Spectral gap of a quantum graph with nine vertices and 15 wires

The wires are AB, AD, AH, BH, BI, CE, FG of length 1; BC, CF, DG, EI, FH of length 2; AE, DI, GI of length 3. The Hamiltonian is −d²/dx², with ψ continuous and outgoing slopes that add up to zero at each vertex, so λ₁ = 0. Bound the gap λ₂. How far does it rise when two vertices are merged?

Bounds are rounded outwards (lower ones down, upper ones up). Percentages and ratios come from the printed bounds.

No single cut disconnects the graph, so rearrangement compares it with a ring of the same length 26: λ₂ ≥ π²/169 ≥ 0.0584.

From above, take ψ linear on each wire, with A = 1, B = 3, C = 9, D = −7, E = 11, F = −5, G = −11, H = 0, I = 0.

wire | ℓ | ∫ψ′² | ∫ψ | ∫ψ²
AB | 1 | 4 | 2 | 13/3
AD | 1 | 64 | −3 | 43/3
AE | 3 | 100/3 | 18 | 133
AH | 1 | 1 | 1/2 | 1/3
BC | 2 | 18 | 12 | 78
BH | 1 | 9 | 3/2 | 3
BI | 1 | 9 | 3/2 | 3
CE | 1 | 4 | 10 | 301/3
CF | 2 | 98 | 4 | 122/3
DG | 2 | 8 | −18 | 494/3
DI | 3 | 49/3 | −21/2 | 49
EI | 2 | 121/2 | 11 | 242/3
FG | 1 | 36 | −8 | 67
FH | 2 | 25/2 | −5 | 50/3
GI | 3 | 121/3 | −33/2 | 121
all | 26 | 414 | −1/2 | 876

With its mean removed, λ₂ ≤ 414/(876 − (−1/2)²/26) = 1872/3961 ≤ 0.4727.

On all such functions, ∫ψ′² − 0.45∫ψ² has the diagonal (2.433, 2.75, 1.25, 0.9333, 0.9333, 1.25, 0.9333, 1.9, 0.8167) and the off-diagonals −1.075 for ℓ = 1, −0.65 for ℓ = 2 and −0.5583 for ℓ = 3. Of its pivots 2.43, 2.28, 1.06, 0.342, −1.03, 1.46, 0.166, 1.59, 1.14, one is negative, so these functions' gap exceeds 0.45. The rest of a general ψ vanishes at the vertices, adds its energy without a cross term, and costs at least π²/9. By Cauchy–Schwarz, 1/λ₂ ≤ 1/0.45 + 9/π², so λ₂ ≥ 0.3190. Dividing the wires into equal elements, the same two arguments give:

length | nodes | lower | upper | width/upper | time
1 | 20 | 0.388 | 0.405 | 4.2% | 1 ms
1/2 | 46 | 0.3908 | 0.3948 | 1.0% | 2 ms
1/4 | 98 | 0.39137 | 0.39235 | 0.25% | 6 ms
1/8 | 202 | 0.39150 | 0.39175 | 0.064% | 30 ms

On a wire of length ℓ, a solution of energy k² is fixed by its end values, which allows an exact count. The number of levels below k² is Σ⌊kℓ/π⌋ plus the number of negative Gaussian pivots of the vertex matrix with diagonal Σ cot kℓ and off-diagonals −1/sin kℓ.

Here every kℓ is below π, so only the pivots count.

k | pivots, A to I | count
0.62573 | 3.84, 3.72, 1.75, 0.456, −2.25, 2.16, 0.045, 2.21, 0.010 | 1
0.62574 | 3.84, 3.72, 1.75, 0.456, −2.25, 2.16, 0.045, 2.20, −0.00053 | 2

The count alone gives 0.391538 ≤ λ₂ ≤ 0.391551, and its lower bound is 6.7 times the first one.

Merging is one constraint, so the new gap lies between λ₂ and λ₃. The same count gives λ₃ ≤ 0.4805, and is repeated for eight of the 36 pairs, starting where the trial ψ differs most.

merged | trial ψ at its vertices | new λ₂ ≥ | new λ₂ ≤ | change of midpoint
E with G | 11, −11 | 0.46491 | 0.46492 | +19%
B with G | 3, −11 | 0.43748 | 0.43749 | +12%
G with H | −11, 0 | 0.43503 | 0.43504 | +11%
C with I | 9, 0 | 0.41861 | 0.41862 | +6.9%
D with H | −7, 0 | 0.41519 | 0.41520 | +6.0%
F with H | −5, 0 | 0.39884 | 0.39885 | +1.9%
A with B | 1, 3 | 0.39233 | 0.39234 | +0.20%
H with I | 0, 0 | 0.39414 | 0.39415 | +0.66%

Among these, the largest rise is 19%, for E with G.